Ground-state bootstrap of two coupled Kerr oscillators with one-photon driving

Bosonic modes a and b have, with no cut-off on the number of quanta,
  H = a†²a² + 2a†a − 3(a† + a) + 2b†²b² + b†b − 0.25(a†b† + ab).
Bound its lowest eigenvalue E₀ on both sides.

Bounds, including derived ones, are rounded outwards (lower ones down, upper ones up). Widths and growth factors come from the printed numbers, and keep two significant digits.

Means are taken in a ground state, averaged over complex conjugation, so they are real. The equations of motion are
  [a, H] = 2a†a² + 2a − 0.25b† − 3
  [b, H] = 4b†b² − 0.25a† + b
Stationarity, ⟨[O, H]⟩ = 0, gives
  O = a: 2⟨a†a²⟩ + 2⟨a⟩ − 0.25⟨b⟩ − 3 = 0
  O = b: 4⟨b†b²⟩ − 0.25⟨a⟩ + ⟨b⟩ = 0
  O = a²: 4⟨a†a³⟩ + 6⟨a²⟩ − 0.5⟨b†a⟩ − 6⟨a⟩ = 0
  O = a†b: −2⟨a†b†a²⟩ + 4⟨b†²ab⟩ − 0.25⟨a²⟩ − ⟨b†a⟩ + 0.25⟨b²⟩ + 3⟨b⟩ = 0
  O = ab: 2⟨a†a²b⟩ + 4⟨b†ab²⟩ − 0.25⟨a†a⟩ + 3⟨ab⟩ − 0.25⟨b†b⟩ − 3⟨b⟩ − 0.25 = 0
No operator lowers the ground energy, so ⟨O†[H, O]⟩ ≥ 0:
  O = a: −2⟨a†²a²⟩ − 2⟨a†a⟩ + 0.25⟨ab⟩ + 3⟨a⟩ ≥ 0
  O = a†: 2⟨a†²a²⟩ + 6⟨a†a⟩ − 0.25⟨ab⟩ − 3⟨a⟩ + 2 ≥ 0
  O = b: −4⟨b†²b²⟩ + 0.25⟨ab⟩ − ⟨b†b⟩ ≥ 0
  O = b†: 4⟨b†²b²⟩ − 0.25⟨ab⟩ + 9⟨b†b⟩ + 1 ≥ 0
  O = a†a: 0.25⟨ab⟩ + 3⟨a⟩ ≥ 0
  O = a†b: 2⟨a†²b†a²b⟩ − 4⟨a†b†²ab²⟩ + 0.25⟨a†a²b⟩ + 5⟨a†b†ab⟩ − 0.25⟨b†ab²⟩ − 4⟨b†²b²⟩ − 3⟨b†ab⟩ + 0.5⟨ab⟩ + ⟨b†b⟩ ≥ 0

For a short certificate, H equals −3.35 + v†Gv, where the positive pivots of G's Gaussian elimination show that it is a sum of squares:
  v = (b², a†a, b, a, b†, a†, 1), G = [2, 0, 0, 0, 0, 0, −0.0282; 0, 1, 0.0736, 0.6099, −0.0736, −0.6099, −0.8553; 0, 0.0736, 0.98787, −0.0243, 0.0282, −0.1079, −0.1606; 0, 0.6099, −0.0243, 2.2621, −0.1421, 0, −2.525; 0, −0.0736, 0.0282, −0.1421, 0.01213, 0.0243, 0.1606; 0, −0.6099, −0.1079, 0, 0.0243, 0.4485, 0.1349; −0.0282, −0.8553, −0.1606, −2.525, 0.1606, 0.1349, 2.88937], pivots ≈ 2.0, 1.0, 0.98, 1.9, 7.9×10⁻⁴, 8.2×10⁻⁴, 0.0028
So E₀ ≥ −3.35.

By themselves, squares O†O with O above degree 2 add nothing, since their leading terms can't cancel. They count in the rows that impose both ⟨O†O⟩ ≥ 0 and ⟨O†[H, O]⟩ ≥ 0. The table has the least and greatest ⟨H⟩ that the constraints allow, for all O up to a degree, from exactly checked semidefinite duals. The width between them is relative to 0.131, the best upper bound's gain over the best coherent state, whose energy is about −3.177.

constraints | free moments | lower | upper | width | seconds
squares only | 37 | −3.308121 | none | — | 0.05
both, degree 2 | 51 | −3.308121 | −3.3000 | 0.062 | 0.2
both, degree 3 | 120 | −3.308099594 | −3.308099575 | 1.5×10⁻⁷ | 2

A trial state with 30 oscillator states a mode gives E₀ ≤ −3.308099591. With constraints left out at degree 3, each bound's distance from the opposite end of the best interval, [−3.308099594, −3.308099591], grows by the factor in brackets:

restriction | lower | upper
O above degree 2 only annihilates | −3.308114 (×4800) | −3.308031 (×3600)
O above degree 2 has at most one creation operator | −3.3081009 (×440) | −3.308081 (×980)
no O above degree 2 mixes modes | −3.30809987 (×93) | −3.3080949 (×250)
⟨O†[H, O]⟩ ≥ 0 only to degree 2, stationarity kept | −3.308099612 (×7.0) | −3.3080917 (×420)
⟨O†O⟩ only to degree 2 | −3.308114 (×4800) | −3.30796 (×7300)

With ⟨H⟩ at most the trial state's energy, the constraints bound other means, beside uncertified values.

mean of | certified at degree 3 | an optimum with squares only
a†a | [0.83754, 0.83755] | 0.84
b†b | [0.04696, 0.04697] | 0.047
a†²a² | [0.47969, 0.47970] | 0.48
a† + a | [1.79810, 1.79811] | 1.80
a†² + a² | [1.31002, 1.31003] | 1.31
a†b + b†a | [0.36119, 0.36120] | 0.36
a†b† + ab | [0.46503, 0.46504] | 0.47
a†b†ab | [0.05470, 0.05471] | 0.055

The best coherent state, rounded to a = 0.9 and b = 0.2, gives E₀ ≤ −3.170. On the Fock states |0, 0⟩, |1, 0⟩, |1, 1⟩, |2, 0⟩, |3, 0⟩,
  H = [0, −3, −0.25, 0, 0; −3, 2, 0, −3√2, 0; −0.25, 0, 3, 0, 0; 0, −3√2, 0, 6, −3√3; 0, 0, 0, −3√3, 12],
and the vector (0.93, 1, 0.04, 0.57, 0.19) gives E₀ ≤ −3.220. The ratio ⟨a†²a²⟩/⟨a†a⟩² is in [0.6838, 0.6839], so the number distribution is narrower than Poisson's. The variance of a + a† is in [0.7519, 0.7520], below the vacuum's 1. The covariance of a†a and b†b is positive, in [0.01536, 0.01538].